Euler–Rayleigh sums for a finite-range well on the half-line

(a) A particle on the half-line x > 0, with ψ(0) = 0, has H = p² − λv, with ħ = 1, v = 1/x + 1 for 0 < x < 1 and v = 0 beyond. Enclose the coupling λ₁ above which it has a negative level. Also bound the next such coupling λ₂ with the same symmetry.
(b) As in (a), with v = 1/x + 2 in place of 1/x + 1.
(c) As in (a), with v = 1/x + 3 in place of 1/x + 1.

Bounds are rounded outwards (lower ones down, upper ones up). Gaps and percentages come from the rounded numbers as printed.

(a) Writing ψ = xf(x) makes f a radial function in 3 dimensions, with ∇²f = f″ + 2f′/x and weight x². At zero energy f ∝ 1/x outside, so f′(1) = −f(1). The regular solution of −∇²f = λvf is Σ(−λ)ᵏfₖ, with f₀ = 1, and each xⁿ in vfₖ puts xⁿ⁺²/((n + 2)(n + 3)) into fₖ₊₁. With cₖ = fₖ(1) + fₖ′(1), Σ(−λ)ᵏcₖ is entire of order ½ and equals Π(1 − λ/λⱼ). Newton's identities give sₖ = Σλⱼ⁻ᵏ, and sₖ^(−1/k) < λ₁ < sₖ₋₁/sₖ.

Order 1:
  f₁ = x/2 + x²/6
  c₁ = 1 + 1/2 = 3/2
  s₁ = c₁ = 3/2
so λ₁ ≥ 0.666.

Order 2:
  f₂ = x²/12 + x³/18 + x⁴/120
  c₂ = 1/4 + 2/9 + 1/24 = 37/72
  s₂ = c₁s₁ − 2c₂ = 9/4 − 37/36 = 11/9
so λ₁ ≥ 0.904 and λ₁ ≤ 1.228.

Order 3:
  f₃ = x³/144 + x⁴/144 + 23x⁵/10800 + x⁶/5040
  c₃ = 1/36 + 5/144 + 23/1800 + 1/720 = 23/300
  s₃ = c₁s₂ − c₂s₁ + 3c₃ = 11/6 − 37/48 + 23/100 = 517/400
so λ₁ ≥ 0.918 and λ₁ ≤ 0.9457.

Order 4:
  f₄ = x⁴/2880 + x⁵/2160 + 7x⁶/32400 + 11x⁷/264600 + x⁸/362880
  c₄ = 1/576 + 1/360 + 49/32400 + 11/33075 + 1/40320 = 81077/12700800
  s₄ = c₁s₃ − c₂s₂ + c₃s₁ − 4c₄ = 1551/800 − 407/648 + 23/200 − 81077/3175200 = 444569/317520
so λ₁ ≥ 0.9193 and λ₁ ≤ 0.92313.

So 0.91930 ≤ λ₁ ≤ 0.92313, a gap of 0.42% of λ₁ itself. Numerically (uncertified) λ₁ ≈ 0.919471. On the same scale the lower bounds 0.66600, 0.90400, 0.91800 and 0.91930 miss it by 28%, 1.7%, 0.16% and 0.019%, and the upper bounds 1.22800, 0.94570 and 0.92313 by 34%, 2.9% and 0.40%.

Removing the first term from s₂, which works best, gives λ₂ ≥ (11/9 − 1/0.92313²)^(−1/2) ≥ 4.5, against about 5.62 (uncertified).

(b) Order 1:
  f₁ = x/2 + x²/3
  c₁ = 1 + 1 = 2
  s₁ = c₁ = 2
so λ₁ ≥ 0.5.

Order 2:
  f₂ = x²/12 + x³/9 + x⁴/30
  c₂ = 1/4 + 4/9 + 1/6 = 31/36
  s₂ = c₁s₁ − 2c₂ = 4 − 31/18 = 41/18
so λ₁ ≥ 0.6625 and λ₁ ≤ 0.8781.

Order 3:
  f₃ = x³/144 + x⁴/72 + 23x⁵/2700 + x⁶/630
  c₃ = 1/36 + 5/72 + 23/450 + 1/90 = 287/1800
  s₃ = c₁s₂ − c₂s₁ + 3c₃ = 41/9 − 31/18 + 287/600 = 1987/600
so λ₁ ≥ 0.67088 and λ₁ ≤ 0.68781.

Order 4:
  f₄ = x⁴/2880 + x⁵/1080 + 7x⁶/8100 + 11x⁷/33075 + x⁸/22680
  c₄ = 1/576 + 1/180 + 49/8100 + 88/33075 + 1/2520 = 104137/6350400
  s₄ = c₁s₃ − c₂s₂ + c₃s₁ − 4c₄ = 1987/300 − 1271/648 + 287/900 − 104137/1587600 = 1560677/317520
so λ₁ ≥ 0.671605 and λ₁ ≤ 0.67376.

Order 5:
  f₅ = x⁵/86400 + x⁶/25920 + 11x⁷/226800 + 409x⁸/14288400 + 563x⁹/71442000 + x¹⁰/1247400
  c₅ = 1/14400 + 7/25920 + 11/28350 + 409/1587600 + 563/7144200 + 1/113400 = 958/893025
  s₅ = c₁s₄ − c₂s₃ + c₃s₂ − c₄s₁ + 5c₅ = 1560677/158760 − 61597/21600 + 11767/32400 − 104137/3175200 + 958/178605 = 2986051/408240
so λ₁ ≥ 0.671681 and λ₁ ≤ 0.671987.

So 0.671681 ≤ λ₁ ≤ 0.671987, a gap of 0.046% of λ₁ itself. Numerically (uncertified) λ₁ ≈ 0.6716921. On the same scale the lower bounds 0.500000, 0.662500, 0.670880, 0.671605 and 0.671681 miss it by 26%, 1.4%, 0.12%, 0.013% and 0.0017%, and the upper bounds 0.878100, 0.687810, 0.673760 and 0.671987 by 31%, 2.4%, 0.31% and 0.044%.

Removing the first term from s₂, which works best, gives λ₂ ≥ (41/18 − 1/0.671987²)^(−1/2) ≥ 3.9, against about 4.49 (uncertified).

(c) Order 1:
  f₁ = x/2 + x²/2
  c₁ = 1 + 3/2 = 5/2
  s₁ = c₁ = 5/2
so λ₁ ≥ 0.4.

Order 2:
  f₂ = x²/12 + x³/6 + 3x⁴/40
  c₂ = 1/4 + 2/3 + 3/8 = 31/24
  s₂ = c₁s₁ − 2c₂ = 25/4 − 31/12 = 11/3
so λ₁ ≥ 0.5222 and λ₁ ≤ 0.6819.

Order 3:
  f₃ = x³/144 + x⁴/48 + 23x⁵/1200 + 3x⁶/560
  c₃ = 1/36 + 5/48 + 23/200 + 3/80 = 64/225
  s₃ = c₁s₂ − c₂s₁ + 3c₃ = 55/6 − 155/48 + 64/75 = 8149/1200
so λ₁ ≥ 0.52807 and λ₁ ≤ 0.53995.

Order 4:
  f₄ = x⁴/2880 + x⁵/720 + 7x⁶/3600 + 11x⁷/9800 + x⁸/4480
  c₄ = 1/576 + 1/120 + 49/3600 + 11/1225 + 9/4480 = 1957/56448
  s₄ = c₁s₃ − c₂s₂ + c₃s₁ − 4c₄ = 8149/480 − 341/72 + 32/45 − 1957/14112 = 452057/35280
so λ₁ ≥ 0.528547 and λ₁ ≤ 0.529979.

Order 5:
  f₅ = x⁵/86400 + x⁶/17280 + 11x⁷/100800 + 409x⁸/4233600 + 563x⁹/14112000 + 3x¹⁰/492800
  c₅ = 1/14400 + 7/17280 + 11/12600 + 409/470400 + 563/1411200 + 3/44800 = 22717/8467200
  s₅ = c₁s₄ − c₂s₃ + c₃s₂ − c₄s₁ + 5c₅ = 452057/14112 − 252619/28800 + 704/675 − 9785/112896 + 22717/1693440 = 293107/12096
so λ₁ ≥ 0.528595 and λ₁ ≤ 0.5287864.

So 0.5285950 ≤ λ₁ ≤ 0.5287864, a gap of 0.036% of λ₁ itself. Numerically (uncertified) λ₁ ≈ 0.52860106. On the same scale the lower bounds 0.4000000, 0.5222000, 0.5280700, 0.5285470 and 0.5285950 miss it by 24%, 1.2%, 0.10%, 0.010% and 0.0011%, and the upper bounds 0.6819000, 0.5399500, 0.5299790 and 0.5287864 by 29%, 2.1%, 0.26% and 0.035%.

Removing the first term from s₂, which works best, gives λ₂ ≥ (11/3 − 1/0.5287864²)^(−1/2) ≥ 3.3, against about 3.75 (uncertified).